Temple and Lehmann bounds for a Coulomb-plus-logarithmic potential for bottomonium in the p wave

In the continuum in three dimensions, H = −0.2∇² + V(r), in GeV and GeV⁻¹, for two quarks of mass 5, with V(r) = −0.3/r + 0.6 ln r. Bound the lowest level E with ℓ = 1, using N-term polynomials in r times r² e^(−1.5r) or in r² times r² e^(−0.4r²) as reduced radial functions. Errors are relative to the kinetic energy.

Bounds are rounded outwards (lower ones down, upper ones up), and Temple's parameter ρ is rounded down. Errors and the gap come from the printed numbers.

Temple's bound, E ≥ ⟨H⟩ − σ²/(ρ − ⟨H⟩) with σ² = ⟨H²⟩ − ⟨H⟩², follows from (H − E)(H − ρ) ≥ 0. It needs a ρ above ⟨H⟩ and no higher than the rest of this sector's spectrum. Interval arithmetic shows V ≥ 1.0748 − 1.624/r. That Coulomb potential, a constant plus 0.2[−b/r] with b = 8.12, adds 0.2[−b²/(2n + 4)²] to that constant for n nodes. It therefore has its second level at 1.0748 + 0.2[−(8.12/6)²] ≈ 0.7085, so take ρ = 0.7. For reference, node counting gives 0.458900709 < E < 0.458900710, with a kinetic energy near 0.406. The tables give the N-term Ritz upper bound, that state's variance and Temple bound, and Lehmann's lower bound. Brackets give errors from the middle of the node count's interval.

For u = r² e^(−1.5r), Hu/u = 0.9/r − 0.45 + 0.6 ln r. ⟨1/r⟩ = 3/4 = 0.75 and ⟨ln r⟩ ≈ 0.407505, so ⟨H⟩ ≈ 0.469503. The square is 0.81/r² − 0.81/r + 0.2025 + 0.36 ln²(r) + 1.08 ln(r)/r − 0.54 ln r, so ⟨H²⟩ ≈ 0.607500 − 0.607500 + 0.202500 + 0.139458 + 0.127579 − 0.220053 ≈ 0.24948 and σ² ≈ 0.02905. Temple subtracts 0.02905/0.2305 ≈ 0.1260.
With u normalized and ru added, the matrices of 1, H and H² are S ≈ [[1, 1.66667], [1.66667, 3.33333]], H ≈ [[0.469503, 0.757505], [0.757505, 1.74834]] and G ≈ [[0.249485, 0.313582], [0.313582, 1.01627]]. From the unrounded entries, Ritz's equation is λ² − 1.4190065λ + 0.44466983 ≈ 0. Lehmann's bound, the best Temple bound in the span, is the root below ρ of det(G − ρH − λ(H − ρS)), here λ² − 2.55257λ + 0.936713 ≈ 0.
N | Ritz | its σ² | its Temple bound | Lehmann
1 | 0.470 (2.7%) | 0.0291 | 0.343 (29%) | 0.343 (29%)
2 | 0.467171 (2.0%) | 0.016804 | 0.394 (16%) | 0.444 (3.7%)
3 | 0.45949 (0.15%) | 0.000816 | 0.4560 (0.71%) | 0.4577 (0.30%)
4 | 0.458922 (0.0052%) | 0.0001333 | 0.45836 (0.13%) | 0.45867 (0.057%)
6 | 0.4589026 (0.00047%) | 4.86×10⁻⁶ | 0.458882 (0.0046%) | 0.4588914 (0.0023%)
8 | 0.458900781 (0.000018%) | 1.80×10⁻⁶ | 0.4588933 (0.0018%) | 0.4588977 (0.00074%)
At N = 8 (0.5 s), the Ritz state's innermost 1% of probability carries 93% of σ², and its outermost 1% carries 1%. The node count's ρ = 0.833 would take Lehmann's bound to 0.4588988 (0.00047%).

For u = r² e^(−0.4r²), Hu/u = −0.3/r + 0.8 − 0.128r² + 0.6 ln r. ⟨1/r⟩ = 8√5/(15√π) ≈ 0.672835, ⟨r²⟩ = 25/8 = 3.125 and ⟨ln r⟩ ≈ 0.463150, so ⟨H⟩ ≈ 0.4760395. The square is 0.09/r² − 0.48/r + 0.64 + 0.0768r − 0.2048r² + 0.016384r⁴ + 0.36 ln²(r) − 0.36 ln(r)/r + 0.96 ln r − 0.1536r² ln r, so ⟨H²⟩ ≈ 0.0480000 − 0.3229610 + 0.6400000 + 0.1291844 − 0.6400000 + 0.2240000 + 0.1213551 − 0.0782286 + 0.4446241 − 0.3183120 ≈ 0.247662 and σ² ≈ 0.021048. Temple subtracts 0.021048/0.22396 ≈ 0.09398.
Adding r²u gives S ≈ [[1, 3.125], [3.125, 13.6719]], H ≈ [[0.476039, 1.48878], [1.48878, 8.31318]] and G ≈ [[0.247662, 0.765307], [0.765307, 5.9933]]. From the unrounded entries, Ritz's equation is λ² − 1.41226λ + 0.445679 ≈ 0. Lehmann's is λ² − 1.54012λ + 0.442919 ≈ 0.
N | Ritz | its σ² | its Temple bound | Lehmann
1 | 0.477 (4.5%) | 0.0210 | 0.382 (19%) | 0.382 (19%)
2 | 0.4761 (4.2%) | 0.0211 | 0.381 (19%) | 0.382 (19%)
3 | 0.4626 (0.91%) | 0.00980 | 0.421 (9.3%) | 0.428 (7.6%)
4 | 0.4620 (0.76%) | 0.00885 | 0.424 (8.6%) | 0.429 (7.4%)
6 | 0.4600 (0.27%) | 0.00500 | 0.439 (4.9%) | 0.441 (4.4%)
8 | 0.45940 (0.12%) | 0.00326 | 0.445 (3.4%) | 0.447 (2.9%)
At N = 8 (1.3 s), the Ritz state's innermost 1% of probability carries 67% of σ², and its outermost 1% carries 3%.

With ρ = 0.7, the tables give at best 0.4588977 ≤ E ≤ 0.458900781, a gap of 0.00076%.